28 free fermions in a polyomino of 14 squares

· · A · · ·
· B C D · ·
· E F G H ·
I J K L M N

A to N are unit squares. Spinless fermions fill the lowest 28 levels λₙ of the continuum −∇² in their union, which has hard walls. Bound each level and the total energy. Which level is sin πx sin πy?

Bounds are rounded outwards (lower ones down, upper ones up). Gaps and percentages come from the printed bounds.

With area 14, the Li–Yau bound on the sum is 2π×28²/14 ≥ 351.8. Cutting the region into rectangles, and freeing each side that isn't entirely wall, lowers every level. A rectangle's levels are π² times the sum of (half-waves/length)² along x and y:

piece | size | hard on | levels/π²
A | 1×1 | left, right, top | 1 + (1/2)² = 5/4; too high: 1 + (3/2)² = 13/4
BCDEFG | 3×2 | left | (1/6)² + 0 = 1/36; (1/2)² + 0 = 1/4; (1/6)² + (1/2)² = 5/18; (1/2)² + (1/2)² = 1/2; (5/6)² + 0 = 25/36; (5/6)² + (1/2)² = 17/18; (1/6)² + 1 = 37/36; (1/2)² + 1 = 5/4; (7/6)² + 0 = 49/36; (7/6)² + (1/2)² = 29/18; (5/6)² + 1 = 61/36; (3/2)² + 0 = 9/4; (1/6)² + (3/2)² = 41/18; (7/6)² + 1 = 85/36; (1/2)² + (3/2)² = 5/2; (3/2)² + (1/2)² = 5/2; too high: (5/6)² + (3/2)² = 53/18
H | 1×1 | right, top | (1/2)² + (1/2)² = 1/2; (1/2)² + (3/2)² = 5/2; (3/2)² + (1/2)² = 5/2; too high: (3/2)² + (3/2)² = 9/2
IJKLMN | 6×1 | left, right, bottom | (1/6)² + (1/2)² = 5/18; (1/3)² + (1/2)² = 13/36; (1/2)² + (1/2)² = 1/2; (2/3)² + (1/2)² = 25/36; (5/6)² + (1/2)² = 17/18; 1 + (1/2)² = 5/4; (7/6)² + (1/2)² = 29/18; (4/3)² + (1/2)² = 73/36; (1/6)² + (3/2)² = 41/18; (1/3)² + (3/2)² = 85/36; (1/2)² + (3/2)² = 5/2; (3/2)² + (1/2)² = 5/2; too high: (2/3)² + (3/2)² = 97/36

Hard partitions raise every level:

piece | size | levels/π²
A, H, I | 1×1 | 1 + 1 = 2; too high: 1 + 2² = 5
BCDEFGJKL | 3×3 | (1/3)² + (1/3)² = 2/9; (1/3)² + (2/3)² = 5/9; (2/3)² + (1/3)² = 5/9; (2/3)² + (2/3)² = 8/9; (1/3)² + 1 = 10/9; 1 + (1/3)² = 10/9; (2/3)² + 1 = 13/9; 1 + (2/3)² = 13/9; (1/3)² + (4/3)² = 17/9; (4/3)² + (1/3)² = 17/9; 1 + 1 = 2; (2/3)² + (4/3)² = 20/9; (4/3)² + (2/3)² = 20/9; 1 + (4/3)² = 25/9; (4/3)² + 1 = 25/9; (1/3)² + (5/3)² = 26/9; (5/3)² + (1/3)² = 26/9; (2/3)² + (5/3)² = 29/9; (5/3)² + (2/3)² = 29/9; (4/3)² + (4/3)² = 32/9; 1 + (5/3)² = 34/9; (5/3)² + 1 = 34/9; too high: (1/3)² + 2² = 37/9
MN | 2×1 | (1/2)² + 1 = 5/4; 1 + 1 = 2; (3/2)² + 1 = 13/4; too high: (1/2)² + 2² = 17/4

Crouzeix–Raviart levels μₙ on triangles of diameter at most h give 1/λₙ ≤ 1/μₙ + (0.1893h)² (Liu). This proves λ₃₀ ≥ 35.2, which lets the Lehmann–Goerisch method turn 29 piecewise polynomial Ritz functions into lower bounds. Level by level, there are four lower bounds and two upper ones:

n | ≥ cut | ≥ enclosing 6×4 box | ≥ Liu | ≥ Lehmann | ≤ Ritz | ≤ partitioned
1 | 0.27 | 0.89 | 1.86 | 1.86694 | 1.86695 | 2.20
2 | 2.46 | 1.71 | 3.91 | 3.93309 | 3.93311 | 5.49
3 | 2.74 | 2.74 | 4.95 | 4.98158 | 4.98160 | 5.49
4 | 2.74 | 3.08 | 6.49 | 6.52641 | 6.52642 | 8.78
5 | 3.56 | 3.56 | 8.16 | 8.21701 | 8.21703 | 10.97
6 | 4.93 | 4.93 | 9.21 | 9.28693 | 9.28696 | 10.97
7 | 4.93 | 5.00 | 9.97 | 10.05232 | 10.05235 | 12.34
8 | 4.93 | 5.82 | 11.87 | 11.95759 | 11.95761 | 14.26
9 | 6.85 | 6.64 | 12.43 | 12.51061 | 12.51062 | 14.26
10 | 6.85 | 6.85 | 12.83 | 12.91782 | 12.91784 | 18.65
11 | 9.32 | 7.47 | 13.88 | 13.98862 | 13.98865 | 18.65
12 | 9.32 | 8.01 | 15.35 | 15.45557 | 15.45560 | 19.74
13 | 10.14 | 9.32 | 16.30 | 16.40227 | 16.40229 | 19.74
14 | 12.33 | 9.93 | 17.41 | 17.56226 | 17.56229 | 19.74
15 | 12.33 | 10.14 | 18.59 | 18.75488 | 18.75491 | 19.74
16 | 12.33 | 10.48 | 19.60 | 19.73920 | 19.73921 | 19.74
17 | 13.43 | 10.96 | 20.12 | 20.33197 | 20.33205 | 21.94
18 | 15.90 | 12.33 | 21.05 | 21.24671 | 21.24676 | 21.94
19 | 15.90 | 12.33 | 22.95 | 23.22329 | 23.22341 | 27.42
20 | 16.72 | 12.40 | 24.01 | 24.28823 | 24.28837 | 27.42
21 | 20.01 | 14.05 | 24.38 | 24.61988 | 24.62008 | 28.52
22 | 22.20 | 14.25 | 26.11 | 26.43580 | 26.43604 | 28.52
23 | 22.48 | 15.42 | 27.00 | 27.31271 | 27.31304 | 31.81
24 | 22.48 | 15.69 | 28.17 | 28.54911 | 28.54964 | 31.81
25 | 23.30 | 15.90 | 28.97 | 29.34755 | 29.34826 | 32.08
26 | 23.30 | 16.51 | 30.27 | 30.75934 | 30.76028 | 35.10
27 | 24.67 | 16.72 | 30.93 | 31.34616 | 31.34755 | 37.29
28 | 24.67 | 17.88 | 32.10 | 32.55447 | 32.55614 | 37.29

Below, bracketing sums the cut and partitioned columns, and the finer Liu row and the last row sum theirs. The other rows are separate runs. Rows with a polynomial degree use Lehmann–Goerisch and Ritz, on meshes that are plain or graded towards the re-entrant corners. Liu's totals are compared with the last upper bound.

method | size | total ≥ | total ≤ | gap/upper | time
bracketing | 4 and 5 pieces | 351 | 582 | 40% | –
Liu, h = 0.35 | 632 edges | 437.1 | – | 13% | 0.1 s
Liu, h = 0.088 | 10592 edges | 498.8 | – | 1.1% | 1.8 s
degree 2 | 185 functions | no bound, as Ritz value 29 is 36.20 | 529.4 | – | 10 ms
degree 3 | 445 functions | 494 | 506 | 2.4% | 40 ms
degree 3, graded | 955 functions | 499.3 | 505.1 | 1.1% | 90 ms
degree 5, graded | 4201 functions | 504.1683 | 504.1751 | 0.0013% | 0.4 s

The function sin πx sin πy vanishes on every grid line, so 2π² = 19.739… is an exact level. Only the enclosure of λ₁₆ contains it, so it is that level, and simple. It has 14 nodal domains, where Courant's theorem allows 16.